Extinction rate of a population with dormancy

Each site of an infinite chain is empty (0) or holds a particle (active, A, or dormant, D). Strings of adjacent sites change as follows:
A → 0 at rate 1
A → D at rate 1
D → A at rate 0.25
A0 → AA and 0A → AA at rate 0.25 each
AD → AA and DA → AA at rate 1 each
Bound the gap α above the empty state: the supremum of the rates at which the mean particle number decays exponentially from every finite start.

Bounds are rounded outwards (lower ones down, upper ones up). Percentages come from the printed bounds.

Let [w] count the occurrences of a pattern w, with * for any site, and let a prime denote the expected rate of change. Empty sites can be eliminated, as in [A0] = [A] − [AA] − [AD]. Then
[A]′ = −1.5[A] + 0.25[D] − 0.5[AA] + 0.75[AD] + 0.75[DA]
[D]′ = [A] − 0.25[D] − [AD] − [DA]
[AA]′ = 0.5[A] − 4.5[AA] + [AD] + [DA] + 0.5[A*A] − 0.5[AAA] + 1.5[ADA]
[AD]′ = [AA] − 3.25[AD] + 0.25[DD] + 0.25[A*D] − 0.25[AAD] − [ADA] + 0.75[ADD]
[DA]′ = [AA] − 3.25[DA] + 0.25[DD] − [ADA] + 0.25[D*A] − 0.25[DAA] + 0.75[DDA]
[DD]′ = [AD] + [DA] − 0.5[DD] − [ADD] − [DDA]

Lower bounds. These equations need not close. It is enough to find a combination F, at least a multiple of the particle number, with F′ ≤ −γF in every finite configuration; then α ≥ γ.
- F = 7[A] + 10[D] has F′ = −0.5[A] − 0.75[D] − 3.5[AA] − 4.75[AD] − 4.75[DA]. On the configurations A, D, AA, AD, DA, DD, −F′/F is 0.071, 0.075, 0.321, 0.353, 0.353, 0.075. In general −F′ − 0.071F = 0.003[A] + 0.04[D] + 3.5[AA] + 4.75[AD] + 4.75[DA] ≥ 0, so α ≥ 0.071.
- F = 63[A] + 100[D] − 22[AA] − 31[AD] − 35[DA] − 41[DD] = 38[A] + 59[D] + 25[0A] + 31[0D] + 3[AA] + 10[D0] has F′ = −5.5[A] − 9.25[D] + 1.5[AA] − 15[AD] − 2[DA] + 4[DD] − 11[A*A] − 7.75[A*D] + 11[AAA] + 7.75[AAD] + 33[ADA] + 17.75[ADD] − 8.75[D*A] + 8.75[DAA] + 14.75[DDA]. On the configurations A, D, AA, AD, DA, DD, −F′/F is 0.087, 0.093, 0.091, 0.225, 0.131, 0.091. In general −F′ − 0.085F = 0.145[0A] + 0.515[AA] + 1.505[AD] + 0.75[D0] + 0.105[DD] + 5.87[0DA] + 11[A0A] + 7.75[A0D] + 16.13[AD0] + 6.13[ADD] + 8.75[D0A] + 0.13[DD0] + 0.13[DDD] ≥ 0, so α ≥ 0.085.

Upper bounds. Ending the process once its particles span more than 2 sites only speeds the decay. The shapes A, D, AA, AD, DA, DD then have the generator G = [[−2.5,1,0.5,0,0,0], [0.25,−0.25,0,0,0,0], [2,0,−4.5,1,1,0], [0,1,1.25,−3.5,0,1], [0,1,1.25,0,−3.5,1], [0,0,0,0.25,0.25,−0.5]]. The vector f = (31, 56, 36, 48, 48, 62) has −Gf = (3.5, 6.25, 4, 5, 5, 7) ≤ 0.113f, so α ≤ 0.113. Widths 1, 2, 3, 5, 7 with f optimized give 0.144, 0.112, 0.1008, 0.09595, 0.095429 (the last in 2 s).

An F with F′ ≥ −γF likewise gives α ≤ γ. Linear programs over the patterns up to each length, verified in integers, give:
length | α ≥ | α ≤ | seconds
1 | 0.0746 | 0.620 | 0.2
2 | 0.0921 | 0.122 | 0.2
3 | 0.09506 | 0.1011 | 0.3
4 | 0.09532 | 0.0969 | 0.7
5 | 0.095350 | 0.09582 | 7

So 0.095350 ≤ α ≤ 0.095429, a width of 0.083% of the upper bound. Counts of single sites reach 78% of the upper bound.